N-representability conditions beyond T1 and T2: 8 electrons in 6 orbitals of nitroxyl with its N–H bond stretched to 2.70 Å

Nitroxyl (HNO, SMILES N=O), with its N–H bond stretched from 1.06 to 2.70 Å. It lies in the xy plane. Bond lengths in Å: N–O 1.20. We keep 8 electrons in 6 atom-centred combinations of RHF/def2-SVP orbitals, and freeze the other 8. They are 1 = p(N→H), 2 = s(H), 3 = sp(N), 4 = pz(N), 5 = pz(O), 6 = p(O).

H = Σ h_pq E_pq + ½ Σ (pq|rs)(E_pq E_rs − δ_qr E_ps), where E_pq = a_p†a_q + b_p†b_q, and a and b annihilate up and down electrons. Our bounds are for this finite model, defined by these rounded integrals, with h_pq = h_qp, (pq|rs) = (qp|rs) = (rs|pq) and all others zero. All energies are in millihartree.
h11 = −3733, h22 = −1788, h33 = −3944, h44 = −3789, h55 = −3703, h66 = −3700, h12 = 54, h13 = −30, h16 = 165, h23 = −10, h36 = −14, h45 = −117
(11|11) = 716, (11|22) = 214, (11|33) = 665, (11|44) = 658, (11|55) = 375, (11|66) = 380, (22|22) = 587, (22|33) = 204, (22|44) = 197, (22|55) = 159, (22|66) = 163, (33|33) = 778, (33|44) = 681, (33|55) = 330, (33|66) = 328, (44|44) = 752, (44|55) = 392, (44|66) = 382, (55|55) = 823, (55|66) = 741, (66|66) = 824
(12|12) = 4, (13|13) = 112, (14|14) = 38, (15|15) = 1, (16|16) = 5, (23|23) = 1, (26|26) = 1, (34|34) = 114, (35|35) = 2, (36|36) = 2, (45|45) = 6, (46|46) = 1, (56|56) = 41
(11|12) = −22, (11|13) = 12, (11|16) = −4, (11|23) = −2, (11|36) = 1, (11|45) = −7, (22|12) = −11, (22|13) = 26, (22|16) = 3, (22|23) = −3, (22|26) = −11, (22|36) = 2, (33|12) = −19, (33|13) = −12, (33|16) = 7, (33|23) = −5, (33|36) = −3, (33|45) = −17, (44|12) = −21, (44|13) = −1, (44|16) = −4, (44|23) = −4, (44|45) = −8, (55|12) = −7, (55|13) = −4, (55|16) = 1, (55|23) = 1, (55|26) = −1, (55|36) = −1, (55|45) = −10, (66|12) = −7, (66|13) = −5, (66|16) = 2, (66|23) = 1, (66|26) = −2, (66|36) = −1, (66|45) = −9
(12|13) = 3, (12|23) = 1, (12|26) = 1, (13|16) = 3, (13|23) = −3, (13|36) = 8, (13|45) = −1, (14|24) = −2, (14|34) = 5, (14|35) = −1, (14|56) = −4, (15|34) = −1, (15|46) = −1, (16|45) = −3, (24|34) = −1, (34|35) = −10, (34|56) = 1, (46|56) = −1

We want a narrow window on the energy E of the lowest singlet. What should we reach for if even the three-index conditions T1 and T2 aren't enough? The variational 2-RDM (two-electron reduced density matrix) lower bound, or bootstrap, is a semidefinite program. Its unknowns are the one- and two-body moments (expectation values), and it minimizes ⟨H⟩ under conditions that the true state meets. The moments that it finds, the minimizer, need not be those of any state. They can be taken real, and averaged over spin rotations and the changes of orbitals' signs that leave H unchanged. We start with the sum rules ⟨N⟩ = 8, ⟨E_pq N⟩ = 8⟨E_pq⟩ and ⟨S²⟩ = 0, and with ⟨O†O⟩ ≥ 0 for every O that removes two electrons (the P condition), adds two (Q) or moves one (G). Once we have added the three-index conditions, we set a target for the gap. At each step we try several further conditions, and keep the cheapest that meets the target, or else the cheapest that gains at least three quarters as much as the best.

For orbital 1, say, α1 = a1†a1, β1 = b1†b1, α1′ = 1 − α1, n1 = E11, q1 = n1 − 1, and S1 is its spin. A configuration lists the number of electrons in each orbital. The upper bound comes from a trial state, here the lowest singlet eigenvector, at −16915.460. Its main configurations, with their weights rounded down, are 112112 47.0%, 212021 15.8%, 112022 15.6%, 212111 10.9%, 112202 5.0%, 022112 1.0%. Numbers are computed in floating point unless they are called proved. Proved bounds are rounded outwards. Unproved energies and gains can be off by 1 in their last digit, as we round them so that they add up. Working uses the printed numbers, an expectation value given without working uses the unrounded moments, and a 0 may be a small number rounded.

P, Q and G give −16924.279, which leaves a gap of 8.819. We show a few of the moments, rounded, in units of 10⁻⁴. We mostly pick ones that differ a lot from the trial state's, or that a test below depends on.
moment | meaning | trial state | minimizer
S1·S6 | spin correlation of p(N→H) and p(O) | −124 | −1604
S2·S4 | spin correlation of s(H) and pz(N) | −344 | −2117
S2·S5 | spin correlation of s(H) and pz(O) | 312 | −37
E16 | an electron from p(O) to p(N→H) | −4274 | −5385
E26 | an electron from p(O) to s(H) | 1957 | 1459
E13² | a pair from sp(N) to p(N→H) | −23 | −214
E16q2 | an electron from p(O) to p(N→H), times excess electrons in s(H) | −277 | −176
Against the trial state, the minimizer changes the terms of H that move no electrons by −15.95. Among the others, it saves most on moving an electron from p(O) to p(N→H) (−38.22).

Erdahl's T1 condition is ⟨O†O + OO†⟩ ≥ 0 for any sum O of products of three annihilators. The three-body terms cancel. T2 is like T1, but for products of a creator followed by two annihilators. The negative eigenvalues of the whole T1 matrix, over spin orbitals, add up to −1638 in those units, with most weight on products of the orbitals 145 (16%), 146 (12%), 445 (7%) and 456 (7%). Those of T2 add up to −7749, led by 2†45 (5%), 4†12 (4%), 1†12 (4%) and 4†24 (4%).

To find the numbered tests, we scan thousands of simple inequalities at the minimizer, and pick a few that it breaks, favouring short ones with a large estimated gain.

(1) X = β4 + β5 − α2 takes integer values, so X(X − 1) ≥ 0.
⟨½X(X − 1)⟩ = ⟨α2 − α2β4 − α2β5 + β4β5⟩ = 5121 − 3010 − 3562 + 1401 = −50, which is impossible. The trial state gives 24.8.

(2) This tests the amplitude for moving an electron from p(N→H) to s(H) with the T1 operators u = a1a2b2, v = a2b2a6 and w = a1b2a6, writing (u,v) for ⟨u†v + vu†⟩.
(u,u) = ⟨α1α2β2 + α1′α2′β2′⟩ = ⟨1 − α1 − α2 − β2 + α1α2 + α1β2 + α2β2⟩ = 10000 − 5648 − 5121 − 5121 + 1541 + 4108 + 313 = 72
(v,v) = ⟨α2β2α6 + α2′β2′α6′⟩ = ⟨α6′ + α2β2 − α2α6′ − β2α6′⟩ = 2087 + 313 − 1500 − 704 = 196
(w,w) = ⟨α1β2α6 + α1′β2′α6′⟩ = ⟨α6′ + α1β2 − α1α6′ − β2α6′⟩ = 2087 + 4108 − 2086 − 704 = 3405
(u,v) = ⟨−a1†a6 + a1†a6α2 + a1†a6β2⟩ = −(−2693) + (−2075) + (−706) = −88
(u,w) = ⟨a2†a6 − a2†a6α1 − a2†a6β2⟩ = 729 − 759 − 468 = −498
(v,w) = ⟨a2†a1β2 − a2†a1α6′⟩ = 814 − 25 = 789
For O = 6u − 5v + 2w, (O,O) = 36(72) + 25(196) + 4(3405) − 60(−88) + 24(−498) − 20(789) = −1340, which is impossible. The trial state gives 967.

T2′ extends T2 by letting each of its two squares add its own single annihilators, on any of the same orbitals, to O.
Adding all of T1, which costs 2695, leaves 6.797. Adding all of T2′ as well, which costs 30201, leaves 0.538.

Step 1. Together they give −16915.998, which leaves a gap of 0.538. We set a target of 0.03.
moment | meaning | trial state | minimizer
S1·S6 | spin correlation of p(N→H) and p(O) | −124 | −258
S2·S4 | spin correlation of s(H) and pz(N) | −344 | −503
S2·S5 | spin correlation of s(H) and pz(O) | 312 | 242
E16 | an electron from p(O) to p(N→H) | −4274 | −4392
E13² | a pair from sp(N) to p(N→H) | −23 | −47
Against the trial state, the minimizer changes the terms of H that move no electrons by −1.16. Among the others, it saves most on moving an electron from p(O) to p(N→H) (−4.10).

We can ask that a few orbitals have a positive reduced density matrix, with only the electron numbers and spins that the other orbitals can complete. Its higher moments are new unknowns, shared with any other condition on those orbitals.
A condition's cost is its number of Lagrange multipliers: one for an equation or inequality, and r(r + 1)/2 for each spin block with r rows, which makes 2034 for P, Q and G. Its least eigenvalue is that of its matrix at the current minimizer, in the moments' units, with a row for each distinct product of operators. Its gain is the rise in the bound when we add it and solve again. A density matrix has a row for each allowed state. Higher moments are chosen to make the least eigenvalue as large as possible, even where kept conditions share them.
To search for good orbitals for a type and size of condition, we find its least eigenvalue on up to 20 sets, and try those where it is lowest.
condition | cost | least eigenvalue | gain
density matrix of {3,4,5} | 91 | −0.43 | 0.004
density matrix of {1,4,5,6} | 507 | −0.95 | 0.274
density matrix of {2,4,5,6} | 507 | −0.68 | 0.183
density matrix of {3,4,5,6} | 507 | −0.40 | 0.049
density matrices of all triples | 1820 | −0.74 | 0.069
We keep the density matrix of {1,4,5,6}, and the gap falls to 0.264.

Step 2.
moment | meaning | trial state | minimizer
S1·S6 | spin correlation of p(N→H) and p(O) | −124 | −172
S2·S4 | spin correlation of s(H) and pz(N) | −344 | −402
S2·S5 | spin correlation of s(H) and pz(O) | 312 | 289
E16 | an electron from p(O) to p(N→H) | −4274 | −4312
E13² | a pair from sp(N) to p(N→H) | −23 | −35

The Brillouin conditions are ⟨[H, E_pq]⟩ = 0, which holds in any eigenstate.
condition | cost | least eigenvalue | gain
Brillouin conditions | 15 | – | 0.009
density matrix of {3,4,5} | 91 | −0.03 | 0.000
density matrix of {1,3,4,5} | 507 | −0.11 | 0.027
density matrix of {1,3,5,6} | 507 | −0.10 | 0.045
density matrix of {2,4,5,6} | 507 | −0.12 | 0.084
We keep the density matrix of {2,4,5,6}, and the gap falls to 0.180.

Step 3. The unit is now 10⁻⁵.
moment | meaning | trial state | minimizer
S1·S6 | spin correlation of p(N→H) and p(O) | −1237 | −1693
S2·S4 | spin correlation of s(H) and pz(N) | −3441 | −3906
S2·S5 | spin correlation of s(H) and pz(O) | 3118 | 2791
E16 | an electron from p(O) to p(N→H) | −42735 | −43139
E13² | a pair from sp(N) to p(N→H) | −231 | −326

condition | cost | least eigenvalue | gain
density matrix of {3,4,5} | 91 | −1.5 | 0.004
density matrix of {1,2,3,6} | 507 | −1.4 | 0.048
density matrix of {1,3,4,5} | 507 | −1.6 | 0.037
density matrix of {1,3,5,6} | 507 | −0.74 | 0.039
density matrix of {3,4,5,6} | 507 | −1.3 | 0.031
The last addition has raised the gain of the density matrix of {1,3,4,5} from 0.027 to 0.037. We keep the density matrix of {1,2,3,6}, and the gap falls to 0.132.

Step 4.
moment | meaning | trial state | minimizer
S1·S6 | spin correlation of p(N→H) and p(O) | −1237 | −1460
S2·S4 | spin correlation of s(H) and pz(N) | −3441 | −3628
S2·S5 | spin correlation of s(H) and pz(O) | 3118 | 2937
E16 | an electron from p(O) to p(N→H) | −42735 | −42925
E13² | a pair from sp(N) to p(N→H) | −231 | −274
Against the trial state, the minimizer changes the terms of H that move no electrons by +0.041. Among the others, it saves most on moving an electron from p(O) to p(N→H) (−0.661).

condition | cost | least eigenvalue | gain
density matrix of {1,2,4} | 91 | 0.15 | 0.000
density matrix of {1,2,5,6} | 507 | −0.55 | 0.064
density matrix of {1,3,4,5} | 507 | −0.55 | 0.021
density matrix of {1,3,5,6} | 507 | −0.71 | 0.040
We keep the density matrix of {1,2,5,6}, and the gap falls to 0.068.

We stop here, at our limit of four steps.

These four additions cost 2028, and fall short of the target. Leaving out each addition in turn would lose 0.051, 0.073, 0.037 and 0.064. With our additions but without T2′, the gap would be 0.568.

For the conditions that we kept, the Lagrange multipliers write H as a constant plus terms with nonnegative expectation values (a sum-of-squares certificate, too long to print). Rounding them and the trial state, checking in exact arithmetic and rounding the result outwards proves −16915.529 ≤ E ≤ −16915.459.
Evaluating the certificate in the trial state shows where the remaining gap is, rounded so as to add up: 0.004 in Q, 0.002 in all of T1, 0.036 in all of T2′, 0.008 in the density matrix of {1,4,5,6}, 0.004 in the density matrix of {2,4,5,6}, 0.009 in the density matrix of {1,2,3,6} and 0.005 in the density matrix of {1,2,5,6}. The other conditions have under 0.001 each.